A donor in a flat parabolic wire

The confinement has ω_x = 0.5. In effective atomic units and without spin, H = ½p² + 0.125x² − 1/r. Enclose E, the lowest level with even parity under x → −x and even parity under y → −y, in the 2D continuum.

Bounds, including intermediate ones, are rounded outwards (lower ones down, upper ones up), and each ε up to which W ≥ 0 is proved is rounded down. Gaps and percentages come from the printed numbers.

Expanded, H = H₀ − 1/r with H₀ = ½p² + 0.125x². Its normal modes have Ω = 0.5 along x, and motion along y is free. So its spectrum in the sector starts at E₀ = 0.25.

Dropping the harmonic terms leaves the Coulomb level n = 1/2, so E ≥ −2. Giving 0.498p² to the attraction puts its level n = 1/2 at −2/0.996. Then H₀ − 0.498p² starts at 0.25·√0.004 ≥ 0.015. Together, E ≥ −1.994. From above, the trial function e^(−λr) with n, abs(m) = 1/2, 0 has ⟨H⟩ = 0.5λ² − 2λ + 0.09375/λ², and λ = 2 gives E ≤ −1.976.

To prove E ≥ ε, show that H − ε has no negative eigenvalue. For a share t of the kinetic energy, write H − ε = [t(p² + λ²)/2 − 1/r] + W. The bracket is diagonal in the Sturmians, which are Coulomb functions with the common exponent λ and ⟨1/r⟩ = 1. Its entries are tλn − 1, with n = radial nodes + |m| + ½, so only the first few are negative. If W ≥ 0, then W ≥ WP(PWP)⁻¹PW for any projector P (Aronszajn), and with P on a few Sturmians that leaves a finite matrix. For one function φ, with w = ⟨s, Wφ⟩ on each Sturmian s, the determinant changes sign, so that one negative eigenvalue is lifted, if ⟨φ, Wφ⟩ + Σw²/(tλn − 1) < 0. Sturmians left out of a table have w = 0.

Take t = 0.996, λ = 2 and ε = −1.978. Then H₀ − 0.498p² starts at 0.25·√0.004 ≥ 0.015811. That is at least ε + tλ²/2 = 0.014, so W ≥ 0. For the single Sturmian φ with n, abs(m) = 1/2, 0,
  Wφ = [0.004/r − 0.022 + 0.125x²]φ.
The table has each operator's element between s and φ at λ = 1. By scaling, w is their sum with the weights −0.022/2 = −0.011 and 0.125/2³ = 0.015625, plus 0.004 for s = φ.
s (n, abs(m)) | overlap | x² | w | tλn − 1 | w²/(tλn − 1)
1/2, 0 | 1/2 | 3/8 | 0.004359 | −0.004 | −0.004750
3/2, 0 | −1/2 | −9/8 | −0.01208 | 1.988 | 7.340e-5
5/2, 0 | 0 | 9/8 | 0.01758 | 3.98 | 7.765e-5
5/2, 2 | 0 | 5√3/8 | 0.01691 | 3.98 | 7.185e-5
7/2, 0 | 0 | −3/8 | −0.005859 | 5.972 | 5.7e-6
7/2, 2 | 0 | −√15/8 | −0.007564 | 5.972 | 9.6e-6
The last column and ⟨φ, Wφ⟩ = 0.004359 add up to −1.5e-4 < 0. That lifts the bracket's only negative entry, so E ≥ −1.978.

Now P takes all Sturmians with n ≤ N. The upper bound is Rayleigh–Ritz's in the same shells, with its own λ, and both are checked in interval arithmetic.
N | functions | λ | t | lower | upper | gap/binding | seconds, given λ
1/2 | 1 | 2 | 0.996 | −1.977459 | −1.97656 | 4.0e-4 | 0.009
3/2 | 2 | 2 | 0.996 | −1.977402 | −1.97710 | 1.4e-4 | 0.01
5/2 | 4 | 2 | 0.996 | −1.97736945 | −1.9773618 | 3.4e-6 | 0.009
9/2 | 9 | 2 | 0.996 | −1.977369087 | −1.977369000 | 3.9e-8 | 0.01
The binding energy obeys 2.227369000 ≤ E₀ − E ≤ 2.227369087, and relative gaps use its lower end. The earlier lower bounds fall short of the best upper one by 1.0% (free atom), 0.75% (shared kinetic energy) and 0.028% (one-function projection).

Perturbation theory from −2 adds 3/128 at first order, and −6.065e-4 (|m| = 0) and −3.242e-4 (|m| = 2) at second order. Its total, −1.977493, is below the best lower bound by 0.0056% of the binding energy.

At N = 3/2 and λ = 2, a small t leaves more Sturmians with tλn < 1, and a large t makes W ≥ 0 fail sooner:
t | 1/(tλ) | W ≥ 0 is proved up to ε = | lower
0.1 | 5.00 | 0.037 | none found
0.2 | 2.50 | −0.177 | none found
0.5 | 1.00 | −0.824 | −1.9785
0.996 | 0.502 | −1.977 | −1.977402
0.997 | 0.502 | −1.98031 | −1.98031

The best Ritz function's moments (uncertified), with the first trial's in brackets, are ⟨1/r⟩ ≈ 4.04 (4.00), ⟨x²⟩ ≈ 0.175 (0.188) and ⟨y²⟩ ≈ 0.184 (0.188).

Varying a factor on the confining frequencies:
factor | E₀ | binding at least | at most
0.3 | 0.075 | 2.0728 | 2.0729
0.7 | 0.175 | 2.1637 | 2.1638
1 | 0.25 | 2.2273 | 2.2274
1.4 | 0.35 | 2.3068 | 2.3069

The sector's lowest level of H + gx² is concave in g, and its slope is the mean ⟨x²⟩. So the chords between lower bounds at ±g and E ≤ −1.977369000 enclose that mean.
g | lower at g | lower at −g | mean ≥ | ≤
0.04 | −1.970416609 | −1.984450911 | 0.1738 | 0.1771
0.004 | −1.976668226 | −1.978071239 | 0.17519 | 0.17556
0.0004 | −1.977298943 | −1.977439244 | 0.17514 | 0.17561